Jaynes–Cummings–Hubbard model on the diamond chain at filling 1

Each site of the infinite diamond chain (each hub A is linked to the next through two B sites, which share a rung) holds any number of photons a, and one two-level atom with lowering operator σ, so that n = a†a + σ†σ counts excitations. An A site (1/3 of all) has 4 side bonds, and a B site has 2 side bonds and 1 rung bond.
H = −Σ_side K_ij − 3 Σ_rung K_ij + Σ u_i, with K_ij = a_i†a_j + h.c. and u = −20σ†σ − 40(a†σ + σ†a).
Bound e, the lowest energy per site at mean density ⟨n⟩ = 1.

Bounds and percentage ranges are rounded outwards (lower ends down, upper ends up), and the tail's coefficients down. Gaps and other percentages come from the printed numbers.

Anderson's bound writes H as a sum of overlapping cluster Hamiltonians h, each at least its lowest level. A chemical potential handles the density: replacing u by v = u + 30n shifts e by 30. Each h conserves N = Σ n, so small N can be diagonalized (levels at or near the minimum are rounded down, to certified floors). For the tail of large N, h is bounded by a sum of one-site floors, since ±K_ij ≤ n_i + n_j, and a tangent to the lower polariton, −10 − √(100 + 1600n), gives u ≥ −5041/122 − (800/61)n.
A side bond, from A to B, has h = −K₁₂ + ¼v₁ + 0.2v₂. For N = 0…3 the lowest levels are 0, −5.4424, −9.6837, −7.94825. For whole n the floor is (393/122)n − 10.33 ≥ 2.3n − 10.33 on A and (145/61)n − 8.264 ≥ 2.3n − 8.264 on B, so h ≥ 2.3N − 18.594, which is at least −9.394 from N = 4 on.
A rung bond has h = −3K₁₂ + 0.6(v₁ + v₂). For N = 0…3 the lowest levels are 0, −13.91823, −25.913883, −21.59726. For whole n the floor is (435/61)n − 24.792 ≥ 7.1n − 24.792 on each end, so h ≥ 7.1N − 49.584, which is at least −21.184 from N = 4 on.
So e ≥ −30 + 4/3 × (−9.6837) + 1/3 × (−25.913883) ≥ −51.54957.

Trial states bound e from above. The best Gutzwiller product of one-site states that was found has n = 1 on A, and n = 1 on B. On-site energy −51.231056 and hopping 0 give e ≤ −51.23105. Products of clusters of 2 and 1 sites, holding all the rung bonds, give −51.31893. A pair gas starts from n = 1 everywhere, each site in its lowest state, with energy −51.23106. Exciting a bond to the normalized first-order correction to its two sites costs Δ = 35.135, with matrix element τ = 1.0163 and 3.0490 on side and rung bonds. Let ψ be the square root of a distribution that excites disjoint bonds with weight y² each, y = 0.029 and 0.086. As ψ ≥ 0 and no off-diagonal element of H is positive, other hops can be dropped, and a bond that is excited with probability w adds at most w(Δ − 2τ/y). The monomer–dimer recursion gives w ≥ 0.00083136 and 0.0073172. With 4/3 and 1/3 bonds per site that adds at most −0.12599, so e ≤ −51.35705. Matrix-product states of bond dimension 2, 4, 8 and 12 give −51.29981, −51.36703, −51.36756 and −51.36772.

In the table, a cluster's bonds first have equal weights within a class, each with its share of its ends. Then each u, n and bond gets its own weight. The chemical potential is optimized for every entry. Sectors up to the listed N (lower for a row's smaller clusters) are certified one by one, on symmetric states, which hold the lowest level by Perron–Frobenius. A star is all the bonds at one site. A double star is a bond and every bond that touches it. A star's rim is the bonds among its tips. 'With all neighbours' adds every adjacent site, and all bonds among them. An asterisk means that the tail's floor is reached, so a higher N could do better. Gaps from the reweighted bounds to −51.36772 are relative to T = 0.284, the size of the hopping energy in the matrix-product state.
clusters | sites | N ≤ | states in the largest sector | e ≥ (equal) | e ≥ (reweighted) | gap | seconds
bonds | 2, 2 | 18 | 72 | −51.54957 | −51.54847 | 64% | 0.3
pairs of adjacent bonds of one class + rung bonds | 3, 3, 2 | 13 | 352 | −51.49420 | −51.46886* | 36% | 2
triangles | 3 | 7 | 106 | −51.41629 | −51.41629 | 17% | 0.1
two triangles on one bond | 4 | 8 | 421 | −51.38617 | −51.38617 | 6.5% | 0.3
stars | 5, 4 | 21 | 14296 | −51.41361 | −51.38022* | 4.4% | 13
stars with their rims | 5, 4 | 21 | 36064 | −51.38916 | −51.37372* | 2.1% | 30
double stars | 6, 4 | 15 | 229022 | −56.18583* | −51.38043* | 4.5% | 240
triangles with all neighbours | 6 | 15 | 123824 | −51.38237 | −51.37282* | 1.8% | 74
bonds with all neighbours | 6, 4 | 15 | 123824 | −51.38476 | −51.37286* | 1.8% | 83

For the triangles with all neighbours, leaving the weights of n, of u or of the bonds unoptimized gives −51.37800, −51.37946 or −51.38147. With all weights free, also making equivalent sites agree on every P(n) up to n = 4 gives −51.36844. Thus −51.36844 ≤ e ≤ −51.36772, and the Gutzwiller bound is too high by 48% to 49% of T.

With the hopping scaled by s, using reweighted two triangles on one bond (the Gutzwiller bound stays at −51.23105):
s | e ≥
1/4 | −51.24005
1/2 | −51.26790
3/4 | −51.31605
5/4 | −51.47985
3/2 | −51.59919
2 | −51.92303
As e is concave in s, the true hopping energy at s = 1 is at least (−51.47985 + 51.36772)/0.25 = −0.44852 and at most (−51.36772 + 51.31605)/0.25 = −0.20668.